Density-matrix conditions for a C₈H₆ hydrocarbon with one triangle and one heptagon in the Hubbard model

The molecule is C₈H₆, with the SMILES C1=CC=C2C=C2C=C1. Its eight carbons, numbered in that order, have one π orbital each, and the nine bonds are 1–2–…–8, 1–8 and 4–6. The Hamiltonian is H = −Σ tᵢⱼhᵢⱼ + U Σ nᵢ↑nᵢ↓, where hᵢⱼ = Σσ (c†ᵢσ cⱼσ + h.c.) hops along a bond. The hopping tᵢⱼ is 0.9 on 4–6, and 1 on the other bonds, with U = 2.

We bound E₀, the lowest energy of this finite lattice model with eight π electrons and any spin, by minimizing ⟨H⟩ under conditions that every two-electron density matrix obeys. The dual solutions are verified in interval arithmetic.

Bounds are rounded outwards (lower ones down, upper ones up, after a tiny safety margin that can shift even round values). Gaps, gains and their percentages come from the printed numbers.

The Hückel levels are −2.348, −1.576, −1.258, 0, 0.409, 1.161, 1.749 and 1.862, so eight free electrons close a shell below a gap of 0.409. The best determinant found, which breaks spin symmetry with |n↑ − n↓| up to 0.47, gives E₀ ≤ −6.330 and a Lanczos vector of spin 0 over 4900 determinants gives E₀ ≤ −6.750, a correlation energy of 0.420.

Averaged over spin rotations and the symmetry (2↔8, 3↔7, 4↔6), the one- and two-electron density matrices have 583 distinct entries, which fix ⟨H⟩ and are tied by ⟨Σnᵢ⟩ = 8 and ⟨c†c(Σnᵢ − 8)⟩ = 0. Condition D asks for ⟨A†A⟩ ≥ 0 for every combination A of products cc, which gives blocks of 36 singlet and 28 triplet pairs. Alone, it lets all 28 electron pairs take the ground state of two electrons with the one-body terms divided by 7. That energy is at least −0.6000 for a singlet and −0.5605 for a triplet, so E₀ ≥ 28×(−0.6000) = −16.8000. This puts 6.81 electrons in one orbital.

Q does the same for c†c†, and G for c†c less a constant, with 64 charge and 64 spin operators. T1 and T2 ask for ⟨A†A + AA†⟩ ≥ 0 with A made of ccc or of c†cc, in which three-electron terms cancel; T2 has 512 spin-½ and 224 spin-3/2 operators. Symmetry splits the blocks further.

conditions | largest block | seconds | E₀ ≥ | gap/correlation energy
DQ | 21 | 0.3 | −7.793 | 248%
DG | 34 | 1.1 | −7.063 | 75%
DQG | 34 | 1.2 | −6.975 | 54%
DQG + T1 | 85 | 4.2 | −6.862 | 27%
DQG + T2 terms within a bond | 34 | 1.5 | −6.975 | 54%
DQG + T2 terms on any two atoms | 92 | 2.2 | −6.969 | 52%
DQG + T1 + T2 | 260 | 35 | −6.813 | 15%

The optima found violate the missing conditions by these lowest eigenvalues, for A with a unit vector of coefficients over distinct products of spin orbitals.

optimum | Q (singlet, triplet) | G (charge, spin) | T1 (spin ½, 3/2) | T2 (spin ½, 3/2)
D | −2.8, −2.8 | −6.5, −20 | −2.9, −2.9 | −20, −20
DQ | imposed | −0.23, −0.21 | −0.088, −0.038 | −0.28, −0.25
DG | −0.10, −0.015 | imposed | −0.12, −0.031 | −0.12, −0.037
DQG | imposed | imposed | −0.024, −0.012 | −0.028, −0.019
DQG + T1 | imposed | imposed | imposed | −0.0085, −0.0093

A most violated T2 operator at the DQG optimum has 0.2%, 40.9% and 58.9% of its weight on one, two and three atoms. Of the 0.162 that T1 and T2 gain together, T1 alone brings 70% and T2 within bonds 0%. Taking one block out of DQG lowers its unrounded bound by 0.186 for G's spin block, 0.064 for D's singlets, 0.060 for Q's singlets, 0.032 for G's charge block, 0.004 for Q's triplets and 0.001 for D's triplets. Some of the uncertified optimal moments compare with the symmetry-averaged trial state's as follows.

moment | DQ | DQG | all five | trial state
⟨n₁⟩ | 1.049 | 1.051 | 1.044 | 0.992
⟨n₂⟩ | 0.998 | 1.000 | 0.998 | 1.030
⟨n₃⟩ | 1.067 | 1.075 | 1.073 | 1.035
⟨n₄⟩ | 0.923 | 0.918 | 0.930 | 0.995
⟨n₅⟩ | 0.974 | 0.963 | 0.956 | 0.888
⟨n₁↑n₁↓⟩ | 0.121 | 0.176 | 0.183 | 0.150
⟨n₂↑n₂↓⟩ | 0.091 | 0.151 | 0.158 | 0.168
⟨n₃↑n₃↓⟩ | 0.130 | 0.192 | 0.203 | 0.182
⟨n₄↑n₄↓⟩ | 0.065 | 0.117 | 0.139 | 0.165
⟨n₅↑n₅↓⟩ | 0.084 | 0.121 | 0.135 | 0.105
⟨h₁₂⟩ | 1.120 | 1.126 | 1.127 | 1.125
⟨h₂₃⟩ | 1.159 | 1.158 | 1.157 | 1.089
⟨h₃₄⟩ | 1.045 | 1.065 | 1.088 | 1.166
⟨h₄₅⟩ | 1.023 | 1.024 | 1.043 | 1.090
⟨h₄₆⟩ | 0.727 | 0.733 | 0.686 | 0.425
⟨S₁·S₂⟩ | −0.407 | −0.246 | −0.243 | −0.272
⟨S₂·S₃⟩ | −0.443 | −0.255 | −0.248 | −0.251
⟨S₃·S₄⟩ | −0.352 | −0.214 | −0.215 | −0.262
⟨S₄·S₅⟩ | −0.328 | −0.209 | −0.199 | −0.240
natural occupation 3 | 1.924 | 1.921 | 1.927 | 1.931
natural occupation 4 | 1.455 | 1.388 | 1.339 | 1.001
natural occupation 5 | 0.545 | 0.595 | 0.646 | 0.996
natural occupation 6 | 0.076 | 0.101 | 0.090 | 0.071

As U varies, the first three rungs give these lower bounds.

U | best determinant | trial spin | E₀ ≤ | DQ | DG | DQG | last gap/correlation energy
−4 | −20.022 | 0 | −20.990 | −112.001 | −21.414 | −21.309 | 33%
1 | −8.285 | 0 | −8.405 | −8.766 | −8.477 | −8.452 | 39%
2 | −6.330 | 0 | −6.750 | −7.793 | −7.063 | −6.975 | 54%
4 | −3.819 | 0 | −4.706 | −6.598 | −5.227 | −5.112 | 46%
8 | −1.980 | 0 | −2.707 | −5.214 | −3.314 | −3.208 | 69%
16 | −0.997 | 0 | −1.408 | −3.792 | −1.846 | −1.788 | 92%